A two-dimensional donor with Rashba coupling, in an in-plane Zeeman field

In effective atomic units, H = ½p² + ½(σ_xp_y − σ_yp_x) − 0.25σ_x − 1/r, with Pauli matrices σ. Enclose E, the second level with even parity under x → −x combined with σ_x, in the 2D continuum.

Bounds are rounded outwards (lower ones down, upper ones up), and each ε up to which W ≥ 0 is proved is rounded down. Gaps and percentages come from the printed numbers.

Without the attraction, H₀ has the lowest band ½p² − √((½p_y − 0.25)² + (½p_x)²). At its minimum the spin lies along the field, and the energy is E₀ = −0.5²/2 − 0.25 = −0.375. Below, a label (m, spin) stands for its normalized projection on the mirror sector, so that m = 0 with ↑ has the spinor (|↑⟩ + |↓⟩)/√2.

Giving 0.285p² to the attraction puts its second level in this sector, n = 3/2, at −(2/9)/0.57. Then the band of H₀ − 0.285p² starts at −0.5²/0.86 − 0.25 = −93/172. Together, E ≥ −0.9306.

To prove E ≥ ε, show that H − ε has at most one negative eigenvalue. For a share t of the kinetic energy, write H − ε = [t(p² + λ²)/2 − 1/r] + W. The bracket is diagonal in the Sturmians, which are Coulomb functions with the common exponent λ and ⟨1/r⟩ = 1. Its entries are tλn − 1, with n = radial nodes + |m| + ½, so only the first few are negative. If W ≥ 0, then W ≥ WP(PWP)⁻¹PW for any projector P (Aronszajn), and with P on a few Sturmians that leaves a finite matrix.

Now P takes all Sturmians with n ≤ N. The upper bound is Rayleigh–Ritz's in the same shells, with its own λ, and both are checked in interval arithmetic.
N | functions | λ | t | lower | upper | gap/binding | seconds, given λ
3/2 | 4 | 1.1 | 0.46 | −0.76 | −0.47 | 1.1 | 0.009
5/2 | 9 | 1.1 | 0.366 | −0.669 | −0.616 | 0.19 | 0.01
9/2 | 25 | 0.8 | 0.486 | −0.64947 | −0.64821 | 0.0046 | 0.01
13/2 | 49 | 1 | 0.388 | −0.6489517 | −0.648929 | 8.3e-5 | 0.02
19/2 | 100 | 1 | 0.38 | −0.648944056 | −0.648944006 | 1.8e-7 | 0.02
The binding energy obeys 0.273944006 ≤ E₀ − E ≤ 0.273944056, and relative gaps use its lower end. The earlier lower bound falls short of the best upper one by 103% (shared kinetic energy).

Keeping only the lowest angular momenta, at N = 13/2 and the same λ, with t searched afresh:
max abs(m) | its weight in ψ at N = 19/2 (uncertified) | lower | upper
0 | 0.0534 | −0.97 | −0.47
1 | 0.5858 | −0.731 | −0.619
2 | 0.3202 | −0.663 | −0.636
3 | 0.0379 | −0.64981 | −0.6479
4 | 0.0025 | −0.648987 | −0.648874

At N = 13/2 and λ = 1, a small t leaves more Sturmians with tλn < 1, and a large t makes W ≥ 0 fail sooner:
t | 1/(tλ) | W ≥ 0 is proved up to ε = | lower
0.04 | 25.0 | −0.4003 | none found
0.1 | 10.0 | −0.4389 | none found
0.2 | 5.00 | −0.5063 | −0.649044
0.388 | 2.58 | −0.6483 | −0.6489517
0.69 | 1.45 | −0.9983 | −0.999

The best Ritz function's moments (uncertified) are ⟨1/r⟩ ≈ 0.515, ⟨r⟩ ≈ 2.72, ⟨σ_xp_y − σ_yp_x⟩ ≈ −0.713 and ⟨σ_x⟩ ≈ 0.852.

Other levels, bounded the same way:
sector | level | lower | upper | level − E ≥ | ≤
odd mirror parity | 1 | −2.01308 | −2.01307 | −1.36414 | −1.36412
even mirror parity | 1 | −2.47400 | −2.47399 | −1.82506 | −1.82504

Varying a factor on the coupling:
factor | E₀ | binding at least | at most
0.3 | −0.26125 | 0.22639 | 0.22640
0.7 | −0.31125 | 0.24671 | 0.24672
1 | −0.375 | 0.27394 | 0.27395
1.4 | −0.495 | 0.32299 | 0.32300